Pair creation of bosons on the complete bipartite graph of 2 + 3 sites

The a are boson annihilation operators. Enclose the lowest eigenvalue E₀ of
  (a) H = 5a₁†a₁ + 5a₂†a₂ + 5a₃†a₃ + 5a₄†a₄ + 5a₅†a₅ + (a₁a₃ + a₁a₄ + a₁a₅ + a₂a₃ + a₂a₄ + a₂a₅ + h.c.)
  (b) H = 13a₁†a₁ + 13a₂†a₂ + 9a₃†a₃ + 9a₄†a₄ + 9a₅†a₅ + (3a₁a₃ + 3a₁a₄ + 3a₁a₅ + 3a₂a₃ + 3a₂a₄ + 3a₂a₅ + h.c.)

Bounds are rounded outwards (lower ones down, upper ones up). Percentages come from the rounded numbers as printed.

(a) Write |A|² for A†A, and share each pair term between the squares of its two sites:
  |8a₁ + a₃† + a₄† + a₅†|² = 3 + 64a₁†a₁ + a₃†a₃ + a₄†a₄ + a₅†a₅ + (8a₁a₃ + 8a₁a₄ + 8a₁a₅ + a₄†a₃ + a₅†a₃ + a₅†a₄ + h.c.)
  |8a₂ + a₃† + a₄† + a₅†|² = 3 + 64a₂†a₂ + a₃†a₃ + a₄†a₄ + a₅†a₅ + (8a₂a₃ + 8a₂a₄ + 8a₂a₅ + a₄†a₃ + a₅†a₃ + a₅†a₄ + h.c.)
  |a₁† + a₂† + 8a₃|² = 2 + a₁†a₁ + a₂†a₂ + 64a₃†a₃ + (a₂†a₁ + 8a₁a₃ + 8a₂a₃ + h.c.)
  |a₁† + a₂† + 8a₄|² = 2 + a₁†a₁ + a₂†a₂ + 64a₄†a₄ + (a₂†a₁ + 8a₁a₄ + 8a₂a₄ + h.c.)
  |a₁† + a₂† + 8a₅|² = 2 + a₁†a₁ + a₂†a₂ + 64a₅†a₅ + (a₂†a₁ + 8a₁a₅ + 8a₂a₅ + h.c.)
Subtracting these from H with weights 1/16, 1/16, 1/16, 1/16, 1/16 leaves R, where
  16R = −12 + 13a₁†a₁ + 13a₂†a₂ + 14a₃†a₃ + 14a₄†a₄ + 14a₅†a₅ − (3a₂†a₁ + 2a₄†a₃ + 2a₅†a₃ + 2a₅†a₄ + h.c.).
Its quadratic part is diagonally dominant, hence nonnegative, so E₀ ≥ −3/4 = −0.75.

For an upper bound, take (10 − a₁†a₃† − a₁†a₄† − a₁†a₅† − a₂†a₃† − a₂†a₄† − a₂†a₅†)|0⟩. With amplitudes v₀ and vᵢⱼ, pair couplings g and frequencies ω, the energy is 2v₀Σ gᵢⱼvᵢⱼ + Σ (ωᵢ + ωⱼ)vᵢⱼ² over the squared norm. So ⟨H⟩ = [20·(−6) + 10 + 10 + 10 + 10 + 10 + 10]/106 = −30/53 ≤ −0.5660.

Hence −0.75 ≤ E₀ ≤ −0.5660, a gap of 33% of the trial energy's depth below the vacuum (at 0). Numerically (uncertified) E₀ ≈ −0.6411, so the lower bound has 59% of the slack.

(b) Take
  |6a₁ + a₃† + a₄† + a₅†|² = 3 + 36a₁†a₁ + a₃†a₃ + a₄†a₄ + a₅†a₅ + (6a₁a₃ + 6a₁a₄ + 6a₁a₅ + a₄†a₃ + a₅†a₃ + a₅†a₄ + h.c.)
  |6a₂ + a₃† + a₄† + a₅†|² = 3 + 36a₂†a₂ + a₃†a₃ + a₄†a₄ + a₅†a₅ + (6a₂a₃ + 6a₂a₄ + 6a₂a₅ + a₄†a₃ + a₅†a₃ + a₅†a₄ + h.c.)
  |a₁† + a₂† + 7a₃|² = 2 + a₁†a₁ + a₂†a₂ + 49a₃†a₃ + (a₂†a₁ + 7a₁a₃ + 7a₂a₃ + h.c.)
  |a₁† + a₂† + 7a₄|² = 2 + a₁†a₁ + a₂†a₂ + 49a₄†a₄ + (a₂†a₁ + 7a₁a₄ + 7a₂a₄ + h.c.)
  |a₁† + a₂† + 7a₅|² = 2 + a₁†a₁ + a₂†a₂ + 49a₅†a₅ + (a₂†a₁ + 7a₁a₅ + 7a₂a₅ + h.c.)
Subtracting these from H with weights 1/3, 1/3, 1/7, 1/7, 1/7 leaves R, where
  21R = −60 + 12a₁†a₁ + 12a₂†a₂ + 28a₃†a₃ + 28a₄†a₄ + 28a₅†a₅ − (9a₂†a₁ + 14a₄†a₃ + 14a₅†a₃ + 14a₅†a₄ + h.c.).
Its quadratic part is diagonally dominant, hence nonnegative, so E₀ ≥ −20/7 ≥ −2.8572.

For an upper bound, take (8 − a₁†a₃† − a₁†a₄† − a₁†a₅† − a₂†a₃† − a₂†a₄† − a₂†a₅†)|0⟩. So ⟨H⟩ = [16·(−18) + 22 + 22 + 22 + 22 + 22 + 22]/70 = −78/35 ≤ −2.2285.

Hence −2.8572 ≤ E₀ ≤ −2.2285, a gap of 28% of the trial energy's depth below the vacuum (at 0). Numerically E₀ ≈ −2.8146, so the upper bound has 93% of the slack.